The order of the levels of a sum of two powers

In the continuum in three dimensions, H = −∇² + V(r) (ħ = 1, mass ½), with V(r) = r^(3/2) + r. A level's label starts with its number of radial nodes plus one. In what order do the lowest levels come, and how short a proof does each step have?

Bounds are rounded outwards (lower ones down, upper ones up), and each staircase's heights away from the curve that it bounds, sometimes with an extra margin. Gaps between levels come from the printed numbers.

At a fixed energy ε, the reduced radial function obeys w″ = Qw, with Q = ℓ(ℓ + 1)/r² + (V − ε). By Sturm's theorem its zeros count the sector's levels below ε, and raising Q can only remove zeros. So a staircase above Q can prove that one level is below ε, and a staircase below Q that the next is above. The table lists consecutive levels from a validated integration, with the running number of states, not counting spin. It then gives the uncertified kinetic energy, the gap to the next level, between the middles of their intervals and relative to the lower one's kinetic energy, a separating ε, and the fewest steps found for the two staircases, with at most 60 each and round radii.

level | E between | states | ⟨T⟩ | gap | ε | steps
1s | 3.901 and 3.902 | 1 | 1.51 | 133% | 4.9 | 5 + 2
1p | 5.904 and 5.905 | 4 | 2.31 | 70% | 6.7 | 9 + 6
2s | 7.529 and 7.530 | 5 | 2.96 | 7.2% | 7.64 | 48 + 41
1d | 7.742 and 7.743 | 10 | 3.04 | 50% | 8.5 | 9 + 8
2p | 9.247 and 9.248 | 13 | 3.65 | 6.2% | – | none found
1f | 9.475 and 9.476 | 20 | 3.74 | 34% | 9.9 | 13 + 7
3s | 10.754 and 10.755 | 21 | 4.26 | 3.5% | – | none found
2d | 10.902 and 10.903 | 26 | 4.32 | 5.3% | – | none found
1g | 11.133 and 11.134 | 35 | 4.41 | – | – | –

Three of these pairs of staircases are written out below. On a step of height ±k², let a be k times its length. Then y = w′/w becomes k(y + k tanh a)/(k + y tanh a) for +k², and k(y − k tan a)/(k + y tan a) for −k². w starts at zero, and the last step adds a zero if it's entered with y < −k. A wall is an infinitely high step, which starts w at zero or ends the count. Each row gives the radius where a step ends, its height (proved in interval arithmetic), a, the new y and the zeros so far. The proof itself uses unrounded a and y.

For 1p < 6.7, Q = 2/r² − 6.7 + r + r^(3/2), and a staircase above Q must give at least one zero:
r | height | a | y | zeros
0.31 | wall | – | ∞ | 0
0.58 | 14.6 | 1.032 | 4.933 | 0
0.85 | 0.27 | 0.1403 | 2.155 | 0
1.6 | −2.29 | 1.135 | −0.2699 | 0
1.9 | −1.62 | 0.3818 | −0.8536 | 0
2.2 | −0.82 | 0.2717 | −1.500 | 0
2.6 | 0.39 | 0.2498 | −3.266 | 0
3.7 | 4.27 | 2.273 | 2.271 | 1
∞ | wall | – | – | 1

For 2s > 6.7, Q = −6.7 + r + r^(3/2), and a staircase below Q must give at most one zero:
r | height | a | y | zeros
0.57 | −6.71 | 1.477 | 0.2450 | 0
1.6 | −5.7 | 2.459 | 2.384 | 1
2.05 | −3.08 | 0.7897 | 0.2590 | 1
2.45 | −1.72 | 0.5246 | −0.4486 | 1
3 | −0.42 | 0.3564 | −0.9295 | 1
∞ | 1.49 | – | k ≈ 1.221 | 1

For 1d < 8.5, Q = 6/r² − 8.5 + r + r^(3/2), and a staircase above Q must give at least one zero:
r | height | a | y | zeros
0.51 | wall | – | ∞ | 0
0.81 | 15.45 | 1.179 | 4.752 | 0
1.05 | 2.19 | 0.3552 | 2.509 | 0
1.3 | −0.93 | 0.2411 | 1.386 | 0
2 | −2.16 | 1.029 | −0.4112 | 0
2.4 | −1.34 | 0.4630 | −1.202 | 0
2.9 | 0.06 | 0.1225 | −2.918 | 0
4.1 | 4.26 | 2.477 | 2.241 | 1
∞ | wall | – | – | 1

For 2p > 8.5, Q = 2/r² − 8.5 + r + r^(3/2), and a staircase below Q must give at most one zero:
r | height | a | y | zeros
0.39 | 5.28 | 0.8962 | 3.216 | 0
0.64 | −2.47 | 0.3929 | 1.388 | 0
2.05 | −4.61 | 3.027 | 1.765 | 1
2.4 | −3.04 | 0.6102 | 0.3195 | 1
2.7 | −2.04 | 0.4285 | −0.3020 | 1
3 | −1.09 | 0.3132 | −0.7064 | 1
3.5 | −0.09 | 0.1500 | −1.167 | 1
∞ | 1.71 | – | k ≈ 1.308 | 1

For 1f < 9.9, Q = 12/r² − 9.9 + r + r^(3/2), and a staircase above Q must give at least one zero:
r | height | a | y | zeros
0.72 | wall | – | ∞ | 0
1.05 | 14.58 | 1.260 | 4.486 | 0
1.3 | 3.12 | 0.4416 | 2.541 | 0
1.5 | −0.01 | 0.02000 | 1.683 | 0
1.7 | −1.22 | 0.2209 | 1.069 | 0
2.3 | −1.83 | 0.8117 | −0.1944 | 0
2.55 | −1.43 | 0.2990 | −0.5927 | 0
2.75 | −1 | 0.2000 | −0.9040 | 0
2.95 | −0.5 | 0.1414 | −1.228 | 0
3.2 | 0.2 | 0.1118 | −1.697 | 0
3.6 | 1.46 | 0.4833 | −3.127 | 0
4.7 | 5.54 | 2.589 | 2.550 | 1
∞ | wall | – | – | 1

For 3s > 9.9, Q = −9.9 + r + r^(3/2), and a staircase below Q must give at most two zeros:
r | height | a | y | zeros
1.3 | −9.91 | 4.092 | 2.247 | 1
2.35 | −7.12 | 2.802 | 4.544 | 2
2.75 | −3.95 | 0.7950 | 0.7560 | 2
3.1 | −2.59 | 0.5633 | −0.2008 | 2
3.4 | −1.35 | 0.3486 | −0.6648 | 2
3.8 | −0.24 | 0.1960 | −1.043 | 2
∞ | 1.3 | – | k ≈ 1.140 | 2